From density inequalities to an energy bound: Pd²⁹⁺

Pd²⁹⁺ (chlorine-like palladium) has 17 electrons and a fixed nucleus, with H = Σᵢ(−½∇ᵢ² − 46/rᵢ) + W (continuum, nonrelativistic, atomic units), where W sums 1/rᵢⱼ over 136 pairs. A state with density ρ has kinetic energy T ≥ K∫ρ^(5/3) with K = 2.235 (Lieb–Thirring, with Frank, Hundertmark, Jex and Nam's constant), and ⟨W⟩ ≥ D(ρ) − C∫ρ^(4/3) with C = 1.68 (Lieb–Oxford), where D is the Hartree energy. Use them to bound Pd²⁹⁺'s lowest energy E.

Bounds are rounded outwards (lower ones down, upper ones up). Gaps and percentages come from the printed numbers.

The Hartree–Fock determinant [Ne] 3s² 3p⁵ ²P° gives E ≤ −4341. It has T = 4341 against K∫ρ^(5/3) = 3148, and a repulsion 93 below its Hartree energy against the allowance C∫ρ^(4/3) = 197 (ρ spherically averaged). So Lieb–Thirring gives away 1193, or 27% of T, and Lieb–Oxford 104.

Without W, Lieb–Thirring gives E ≥ −1.471 × 46² × 17^(1/3) ≥ −8004, where the exact shells give −46²(2/2 + 8/8 + 7/18) ≥ −5055. To keep W, use D(ρ) ≥ ∫Vρ − D(σ), which drops D(ρ − σ) ≥ 0. Here σ is a sum of Gaussians of charges q and radii a, with the potential V = Σq erf(r/a)/r. Then E ≥ 17μ − D(σ) + ∫min[Kρ^(5/3) − Cρ^(4/3) − (46/r − V + μ)ρ], minimized over ρ at each point. With (q, a) = (0.19, 0.0038), (1.1, 0.018), (4.3, 0.055), (11.5, 0.15) and μ = −81, E ≥ −7126. That is still 2071 below the bare shells.

Instead, apply Lieb–Thirring only to a share ε of T, just to tame the concave term, and keep the rest exact. As f(ρ) = εKρ^(5/3) − Cρ^(4/3) ≥ −C²ρ/(4εK), that costs about εT + 17C²/(4εK) = 4341ε + 5.37/ε, which suggests ε ≈ 0.035. The full bound is best at ε = 0.034, which leaves 17 electrons in h = −0.483∇² − 46/r + V − C²/(0.136K), a shift of about 9.29. Then (q, a) = (1.3, 0.019), (6.8, 0.085), (8.9, 0.27) gives D(σ) ≤ 773.56 (the unrounded sum of self-energies near 35.5, 217, 117 and cross terms near 115, 48.2, 241) and, per electron, the lower bounds 1s² −937.28, 2s² −183.36, 2p⁶ −174.34, 3s² −73.11, 3p⁵ −69.93, so E ≥ −3783.19 − 773.56 ≥ −4557.

A better line under f is a tangent to its convex envelope g, taken at the local value of σ: f(ρ) ≥ g(σ) + g′(σ)(ρ − σ). For ε = 0.046, g = f above ρ = (C/(2εK))³ = 545, where the determinant has about 5.4 electrons. Now h = −0.477∇² − 46/r + V + g′(σ), with (q, a) = (0.18, 0.01), (1.3, 0.023), (6.7, 0.086), (8.9, 0.27). The tables give its terms at a few radii (adding V's parts as rounded), and then its filled levels beside the unscreened ones.

r | σ | V | g′(σ)
0.02 | 11500 | 9 + 51 + 86 + 37 = 183 | 36.7
0.05 | 1600 | 4 + 26 + 79 + 37 = 146 | −2.76
0.1 | 560 | 2 + 13 + 60 + 36 = 111 | −6.82
0.2 | 55.4 | 0.9 + 6.5 + 33.5 + 31.4 = 72.3 | −6.86
0.5 | 2.63 | 0.4 + 2.6 + 13.4 + 17.6 = 34.0 | −6.86
1 | under 0.001 | 0.2 + 1.3 + 6.7 + 8.9 = 17.1 | −6.86

subshell | electrons | −46²/(1.908n²) | determinant's orbital energy | level ≥
1s | 2 | −1109 | −926 | −912.11
2s | 2 | −277 | −179 | −180.19
2p | 6 | −277 | −170 | −172.56
3s | 2 | −123 | −66.2 | −70.70
3p | 5 | −123 | −62.7 | −67.83

With D(σ) ≤ 784.85 (the unrounded sum of self-energies near 1.29, 29.3, 208, 117 and cross terms near 10.5, 15.7, 6.69, 110, 48.2, 237) and ∫[σg′(σ) − g(σ)] ≤ 44.91, E ≥ −3700.51 − 784.85 − 44.91 ≥ −4531. Other shares, with σ refitted, give:

ε | constant shift: E ≥ | tangent: E ≥ | gain
0.01 | −4829 | −4829 | none
0.02 | −4605 | −4602 | 3
0.09 | −4730 | −4566 | 164
0.2 | −5339 | −4711 | 628

Evaluating each step in the determinant splits the gap (uncertified):

step | constant, ε = 0.034 | tangent, ε = 0.046
Lieb–Oxford | 104.0 | 104.0
Lieb–Thirring on εT | 40.6 | 54.9
replacing f by a line | 67.6 | 27.3
D(ρ − σ) | 0.3 | 0.4
the rest (orbital relaxation, mesh and rounding) | 3.5 | 3.4

The pointwise, constant and tangent bounds miss the determinant by 64%, 5.0% and 4.4% of its energy. In the last, Lieb–Oxford causes 55% of the gap. The bound −4531 closes 73% of the bare shells' gap. Onsager's smearing, which needs no share of T, gives the best bound, E ≥ −4425. The pointwise, constant and tangent bounds took 0.4, 0.6 and 3 seconds, but the constant one started from the σ of Onsager's bound, which took 1.